Classical Heisenberg spins on the two-leg ladder, with J₁, J₁′ and J₄

The infinite two-leg ladder consists of the integer points (x, y) with y = 0 or 1, with metric R² = x² + y². Each site has a classical unit vector S in three dimensions, and H = Σ J Sᵢ·Sⱼ, counting each pair once, with couplings labelled by symmetry class.

class | R² | example | pairs per site
1 | 1 | (0,0) to (1,0) | 1
1′ | 1 | (0,0) to (0,1) | 1/2
4 | 5 | (0,0) to (2,1) | 1

Bound the ground-state energy per site, E₀, for (J₁, J₁′, J₄) = (20, 19, −10), (5, −5, 3), (−3, −1, 1) and (10, −5, 1).

Decimal bounds are rounded outwards (lower ones down, upper ones up). Gaps come from the printed bounds.

The Luttinger–Tisza method relaxes |S| = 1 on every site to ⟨|S|²⟩ = 1 on average. The energy is then a quadratic form in Fourier modes, so E₀ ≥ min λ(k), where λ is the lowest eigenvalue of Λ = ½ Σ J e^(ik·r), summed over the separations r from one sublattice to another. Here k·r = ux, and the sublattices are those of (0,0) and (0,1). The nonzero upper entries are
Λ₁₁ = Λ₂₂ = J₁ cos u
Λ₁₂ = (1/2)J₁′ + J₄ cos 2u

Symmetric points of the zone, with some exact eigenvalues, are:
k₁ = 0°: (2J₁ − J₁′ − 2J₄)/2, (2J₁ + J₁′ + 2J₄)/2
k₂ = 180°: (−2J₁ − J₁′ − 2J₄)/2, (J₁′ + 2J₄ − 2J₁)/2

For (20, 19, −10), in terms of each class's mean C = ⟨Sᵢ·Sⱼ⟩, the energy per site is E = 20C₁ + (19/2)C₁′ − 10C₄ ≥ −79/2. A squared sum of the spins a, b, c, … of a cluster is never negative, and averaging it over the cluster's symmetry images constrains these means. Brackets give the classes of its pairs.
On the 4-site cluster a (−1,0), b (0,0), c (1,0), d (0,1) [ab, bc in class 1; bd in 1′; ad, cd in a further class 2, with R² = 2; ac in a further class 3, with R² = 4], ⟨|2a + 3b + 2c + d|²⟩ = 18 + 24C₁ + 6C₁′ + 8C₂ + 8C₃, so 9 + 12C₁ + 3C₁′ + 4C₂ + 4C₃ ≥ 0. On the 4-site cluster a (0,0), b (1,0), c (0,1), d (2,1) [ab in 1; ac in 1′; bc, bd in 2; cd in 3; ad in 4], ⟨|3a + 2b + c − 2d|²⟩ = 18 + 12C₁ + 6C₁′ − 12C₄ − 4C₂ − 4C₃, so 9 + 6C₁ + 3C₁′ − 6C₄ − 2C₂ − 2C₃ ≥ 0. Adding these two with weights 1 and 2 cancels C₂ and C₃ and leaves 27 + 24C₁ + 9C₁′ − 12C₄ ≥ 0, or L₁ = 9 + 8C₁ + 3C₁′ − 4C₄ ≥ 0. So E + 49/2 = (5/2)L₁ + 2(1 + C₁′) ≥ 0.
In floating point, λ = 39/2, −41/2 at the symmetric points. The least found is −49/2, at k = 120°.
Coplanar spins at azimuth k·r + φ on the site at r (one φ for each sublattice), with k = 120°, φ = (0°, 180°), all at polar angle 90° (as whenever none is given), have C = (−1/2, −1, 1/2) and E = −49/2. So E₀ = −49/2. Relative to the size of the upper bound, the gaps were 61% (bonds) and 0 (squares). The lower bound used only ⟨|S|²⟩ = 1, so it holds for every mode. The uniform mode has eigenvalue 39/2, so at magnetization M, E ≥ −49/2 + 44M², and a field h ≥ 88, which adds −hM, saturates the spins.

For (5, −5, 3), E = 5C₁ − (5/2)C₁′ + 3C₄ ≥ −21/2.
Here λ = 9/2, −11/2 at the symmetric points. The least found is −6.5417, at k = 114.6°. A grid of N steps along each reciprocal period misses at most B(2π/N)²/8, where B sums bounds on Λ's second derivatives in those phases. With B = 17, the grids N = 8, 64, 8192 (refined only where needed, in interval arithmetic) have the least λ = −6.0355, −6.5347, −6.54167, and so prove E₀ ≥ −7.35, −6.556, −6.5417.
Coplanar spins with k = 114.6°, φ = (0°, 0°) have C = (−0.41628, 1, −0.65342) and E ≤ −6.5416. So −6.5417 ≤ E₀ ≤ −6.5416. The gaps were 61% (bonds) and 0.0015% (Luttinger–Tisza, all from the grid and rounding).

For (−3, −1, 1), E = −3C₁ − (1/2)C₁′ + C₄ ≥ −9/2.
On a (−1,0), b (0,0), c (1,0), d (0,1) [ab, bc in 1; bd in 1′; ad, cd in 2; ac in 3], ⟨|2a − 3b + 2c + d|²⟩ = 18 − 24C₁ − 6C₁′ + 8C₂ + 8C₃, so 9 − 12C₁ − 3C₁′ + 4C₂ + 4C₃ ≥ 0. On a (0,0), b (1,0), c (0,1), d (2,1) [ab in 1; ac in 1′; bc, bd in 2; cd in 3; ad in 4], ⟨|3a − 2b − c + 2d|²⟩ = 18 − 12C₁ − 6C₁′ + 12C₄ − 4C₂ − 4C₃, so 9 − 6C₁ − 3C₁′ + 6C₄ − 2C₂ − 2C₃ ≥ 0. Adding these two with weights 1 and 2 cancels C₂ and C₃ and leaves 27 − 24C₁ − 9C₁′ + 12C₄ ≥ 0, or L₂ = 9 − 8C₁ − 3C₁′ + 4C₄ ≥ 0. So E + 7/2 = (1/6)L₂ + (5/3)(1 − C₁) + (1/3)(1 + C₄) ≥ 0.
Here λ = −7/2, 5/2 at the symmetric points. The least found is −7/2, at k₁.
Collinear spins with k = 0°, φ = (0°, 180°) have C = (1, −1, −1) and E = −7/2. So E₀ = −7/2. The gaps were 29% (bonds) and 0 (squares).

For (10, −5, 1), E = 10C₁ − (5/2)C₁′ + C₄ ≥ −27/2.
On (0,0), (1,0), (3,0) [ab in 1; bc in 3; ac in a further class 5, with R² = 9], ⟨|2a + 3b − c|²⟩ = 14 + 12C₁ − 6C₃ − 4C₅, so 7 + 6C₁ − 3C₃ − 2C₅ ≥ 0. On the straight row a (−1,0), b (0,0), c (1,0), d (2,0) [ab, bc, cd in 1; ac, bd in 3; ad in 5], ⟨|a + 3b + 3c + d|²⟩ = 20 + 30C₁ + 12C₃ + 2C₅, so 10 + 15C₁ + 6C₃ + C₅ ≥ 0. On a (−1,0), b (0,0), c (1,0), d (2,0), e (0,1), f (1,1) [ab, bc, cd, ef in 1; be, cf in 1′; ae, bf, ce, df in 2; ac, bd in 3; af, de in 4; ad in 5], ⟨|a − b − c + d + 4e + 4f|²⟩ = 36 + 30C₁ − 16C₁′ + 16C₄ − 4C₃ + 2C₅, so 18 + 15C₁ − 8C₁′ + 8C₄ − 2C₃ + C₅ ≥ 0. Adding these three with weights 8, 7 and 9 cancels C₃ and C₅ and leaves 288 + 288C₁ − 72C₁′ + 72C₄ ≥ 0, or L₃ = 4 + 4C₁ − C₁′ + C₄ ≥ 0. So E + 23/2 = L₃ + 6(1 + C₁) + (3/2)(1 − C₁′) ≥ 0.
Here λ = 17/2, −23/2 at the symmetric points. The least found is −23/2, at k₂.
Collinear spins with k = 180°, φ = (0°, 0°) have C = (−1, 1, 1) and E = −23/2. So E₀ = −23/2. The gaps were 17% (bonds) and 0 (squares).